Weighted clusters for the spin-1 Heisenberg model in a field on the J₁–J₂–J₃ triangular lattice, J = (1, 1, 0.8), h = 12

Spins 1 sit on the infinite J₁–J₂–J₃ triangular lattice. Its 2D cell has one site (A), and A(1,0) is A shifted by (1,0) cells. Each cell's nine bonds form three symmetry classes:
class 1, J₁ = 1: A–A(1,0), A–A(0,1), A–A(1,−1) (first neighbours, making a connected net)
class 2, J₂ = 1: A–A(1,1), A–A(2,−1), A–A(1,−2) (second neighbours, making separate nets)
class 3, J₃ = 0.8: A–A(2,0), A–A(0,2), A–A(2,−2) (third neighbours, making separate nets)
H = Σ J Sᵢ·Sⱼ − h Σ Sᶻᵢ counts each bond once, with h = 12 and ħ = 1. Bound the ground-state energy per site, e.

Bounds are rounded outwards (lower ones down, upper ones up), and a tiny safety margin can shift even round values. Unless stated otherwise, gaps and percentages come from the printed numbers.

Let c₁, c₂, c₃ be the means of ⟨S·S⟩ over each class and m that of ⟨Sᶻ⟩ over the sites. Then e = 3c₁ + 3c₂ + 2.4 c₃ − 12m. Let each bond take the field (5/7)|J| from each end. One bond has S·S = −2, −1, 1 at total spin 0, 1, 2, and its lowest levels there are −2, −12/7, −3/7 in classes 1 and 2; −1.6, −48/35, −12/35 in class 3. Term by term, e ≥ −6 × 2 − 3 × 1.6 = −16.8000.

Any state bounds e from above. These repeat a unit along the given cell vectors, perhaps with commuting or disjoint gates on top, so that interval arithmetic can evaluate them on the infinite lattice.
optimized unit | repeated by | e ≤
eleven unentangled spins | (5,−6) (1,1) | −5.3982
five spins with 45 commuting gates exp(−iθSᶻSᶻ), one a bond, in local axes | (2,−3) (1,1) | −5.5032
one 10-site cluster | (4,−2) (1,2) | −5.4370
one 10-site cluster joined by three 3-site gates | (4,−2) (1,2) | −5.4690

For Anderson's cluster bound, spread one cell's total couplings, 3 for c₁, 3 for c₂, 2.4 for c₃ and −12 for m, over the matching terms in a cluster, to make an operator W. Averaged over its symmetry copies, ⟨W⟩ = e in the ground state, so e ≥ λ for its lowest eigenvalue λ. The weights can be tuned, and other terms added with weights that cancel over equivalent places, since neither changes that average. These are five of 38 clusters tried with tuned weights, each the best trade-off of bound and simplicity in its size range, except IV, picked as a weaker contrast:
I, a tetrahedron: A, A(0,1), A(2,0), A(1,−1)
II, a 5-site simplex: A, A(0,1), A(2,0), A(1,1), A(1,−1)
III, a 5-site simplex with two of its 31 neighbours: A, A(0,1), A(2,0), A(1,1), A(1,−1), A(−1,1), A(0,2)
IV, A with six of its 18 neighbours: A, A(1,0), A(−1,0), A(0,1), A(0,−1), A(1,−1), A(−1,1)
V, a 5-site simplex with three of its 31 neighbours: A, A(0,1), A(2,0), A(1,1), A(1,−1), A(2,−1), A(−1,1), A(0,2)

The table has certified lower bounds on e, with the number of free weights in brackets. The gap is from a row's best bound to the best trial state's energy, relative to that energy's magnitude, 5.5032.
cluster | sites | bonds by class | equal weights | tuned weights | added one- and two-site terms | added three-site terms | gap | seconds
I | 4 | 2+3+1 | −10.4066 | −7.9905 (3) | −7.8993 (12) | −7.8992 (16) | 44% | 0.3
II | 5 | 4+4+2 | −7.6501 | −6.9356 (5) | −6.9266 (23) | −6.9170 (69) | 26% | 0.8
III | 7 | 8+5+6 | −7.0435 | −6.4830 (11) | −6.4403 (55) | −6.3913 (215) | 16% | 12
IV | 7 | 12+6+3 | −8.0227 | −6.9001 (2) | −6.9001 (8) | −6.9001 (22) | 25% | 2
V | 8 | 10+7+7 | −6.9013 | −6.1790 (15) | −6.1700 (80) | not run | 12% | 11
On V, tuned weights close 52% of the gap from −6.9013 and added one- and two-site terms 0.64%.

Number the sites of III from 1 to 7. Each row's terms share its weight evenly.
for | terms | equal weight | mean in a ground state of that W | tuned weight
c₁ | 1–2, 2–4 | 0.75 | 0.479 | 1.161
c₁ | 1–5, 3–4 | 0.75 | 0.123 | 1.338
c₁ | 1–6, 4–7 | 0.75 | 0.181 | 0.247
c₁ | 2–6, 2–7 | 0.75 | 0.338 | 0.254
c₂ | 1–4 | 0.6 | −0.999 | 0.545
c₂ | 2–3, 2–5 | 1.2 | 0.098 | 1.526
c₂ | 3–5 | 0.6 | −1.441 | 0.879
c₂ | 6–7 | 0.6 | −1.157 | 0.05
c₃ | 1–3, 4–5 | 0.8 | 0.048 | 1.469
c₃ | 1–7, 4–6 | 0.8 | 0.167 | 0.422
c₃ | 3–7, 5–6 | 0.8 | −1.091 | 0.509
m | 1, 4 | −24/7 | 0.500 | −3.835
m | 2 | −12/7 | 0.958 | −1.989
m | 3, 5 | −24/7 | 0.173 | −5.07
m | 6, 7 | −24/7 | 0.348 | −1.106
Equal weights let m be 0.173 on site 3 but 0.958 on the equivalent site 2. Tuning gives these two terms the weights −2.5 and −2.0, and both means become 0.491 in a mixture of the tuned W's lowest states. For total Sᶻ = 2, 3, 4, 5, 6, W's lowest levels are −6.3671, −6.4831, −6.4838, −6.1888, −5.3012, and no other sector goes below the least of them. With these rounded weights, interval Cholesky factorization proves W ≥ −6.4839, so e ≥ −6.4839. The table's −6.4830 comes from a separate certificate, with the weights tuned to seven decimals.

That optimum still tells apart operators that the lattice makes equivalent. Added terms equalize the sets (a), (b) and (c) in turn, each the best of up to four tried, using 15 of the 44 further free weights.
set | added terms | mean just before its turn | weight
(a) | Sᶻ₁(Sᶻ₂)², (Sᶻ₂)²Sᶻ₄ | 0.393 | 0.09
(a) | (Sᶻ₁)²Sᶻ₂, Sᶻ₂(Sᶻ₄)² | 0.433 | 0.078
(a) | Sᶻ₁(Sᶻ₅)², (Sᶻ₃)²Sᶻ₄ | 0.466 | 0.185
(a) | Sᶻ₃(Sᶻ₄)², (Sᶻ₁)²Sᶻ₅ | 0.309 | −0.035
(a) | Sᶻ₁(Sᶻ₆)², Sᶻ₄(Sᶻ₇)² | 0.409 | −0.086
(a) | (Sᶻ₁)²Sᶻ₆, (Sᶻ₄)²Sᶻ₇ | 0.299 | −0.207
(a) | Sᶻ₂(Sᶻ₆)², Sᶻ₂(Sᶻ₇)² | 0.485 | 0.032
(a) | (Sᶻ₂)²Sᶻ₆, (Sᶻ₂)²Sᶻ₇ | 0.242 | −0.057
(b) | Sᶻ₁(Sᶻ₃)², Sᶻ₄(Sᶻ₅)² | 0.292 | 0.06
(b) | (Sᶻ₁)²Sᶻ₃, (Sᶻ₄)²Sᶻ₅ | 0.390 | 0.08
(b) | Sᶻ₁(Sᶻ₇)², Sᶻ₄(Sᶻ₆)² | 0.326 | −0.112
(b) | (Sᶻ₄)²Sᶻ₆, (Sᶻ₁)²Sᶻ₇ | 0.349 | 0.015
(b) | Sᶻ₃(Sᶻ₇)², Sᶻ₅(Sᶻ₆)² | 0.352 | 0.033
(b) | (Sᶻ₅)²Sᶻ₆, (Sᶻ₃)²Sᶻ₇ | 0.275 | −0.076
(c) | (Sᶻ₁)²(Sᶻ₂)², (Sᶻ₂)²(Sᶻ₄)² | 0.544 | −0.088
(c) | (Sᶻ₁)²(Sᶻ₅)², (Sᶻ₃)²(Sᶻ₄)² | 0.566 | −0.097
(c) | (Sᶻ₁)²(Sᶻ₆)², (Sᶻ₄)²(Sᶻ₇)² | 0.585 | 0.143
(c) | (Sᶻ₂)²(Sᶻ₇)², (Sᶻ₂)²(Sᶻ₆)² | 0.579 | 0.042
The 15 earlier weights are now 1.126, 1.329, 0.302, 0.243, 0.581, 1.513, 0.872, 0.034, 1.46, 0.464, 0.476, −4.05, −2.024, −5.037, −0.889. With this rounding, W ≥ −6.4539, so e ≥ −6.4539, a gain of 0.03. With unrounded weights, the three steps bring 74%, 17% and 9% of the gain. The table's −6.4403 comes from a separate certificate, with all 55 free weights tuned to seven decimals.

The best lower bound is the table's entry for V with added one- and two-site terms, whose certificate isn't printed. So −6.1700 ≤ e ≤ −5.5032, which is 0.1050 to 0.7718 below the unentangled state's −5.3982.
uncertified mean | optimum of cluster V | best trial state | difference × coefficient in e
c₁ | 0.3967 | 0.2641 | −0.3978
c₂ | −0.2562 | 0.1534 | 1.2288
c₃ | −0.2954 | 0.0075 | 0.7270
m | 0.4902 | 0.5645 | −0.8916
The last column adds up to 0.6664, which differs from cluster V's gap of 0.6668 owing to rounding.

Retuning cluster III, without added terms, at other values of h gives these bounds, beside its uncertified means:
h | e ≥ | c₁ | c₂ | c₃ | m
6 | −4.4210 | −0.03 | −0.62 | −0.54 | 0.19
8 | −4.9265 | 0.06 | −0.52 | −0.45 | 0.31
10 | −5.6028 | 0.10 | −0.43 | −0.36 | 0.38
14 | −7.5138 | 0.29 | −0.11 | −0.08 | 0.56
16 | −8.7519 | 0.40 | 0.12 | 0.13 | 0.66
20 | −11.7830 | 0.68 | 0.55 | 0.55 | 0.84
Used as a trial state at another h, the original ground state has energy e + (−m)(h − 12), which can't be below that row's bound. Since e ≤ −5.5032, h = 20 gives m ≤ (−11.7830 + 5.5032)/(−8) ≤ 0.785 and h = 6 gives m ≥ (−4.4210 + 5.5032)/6 ≥ 0.180.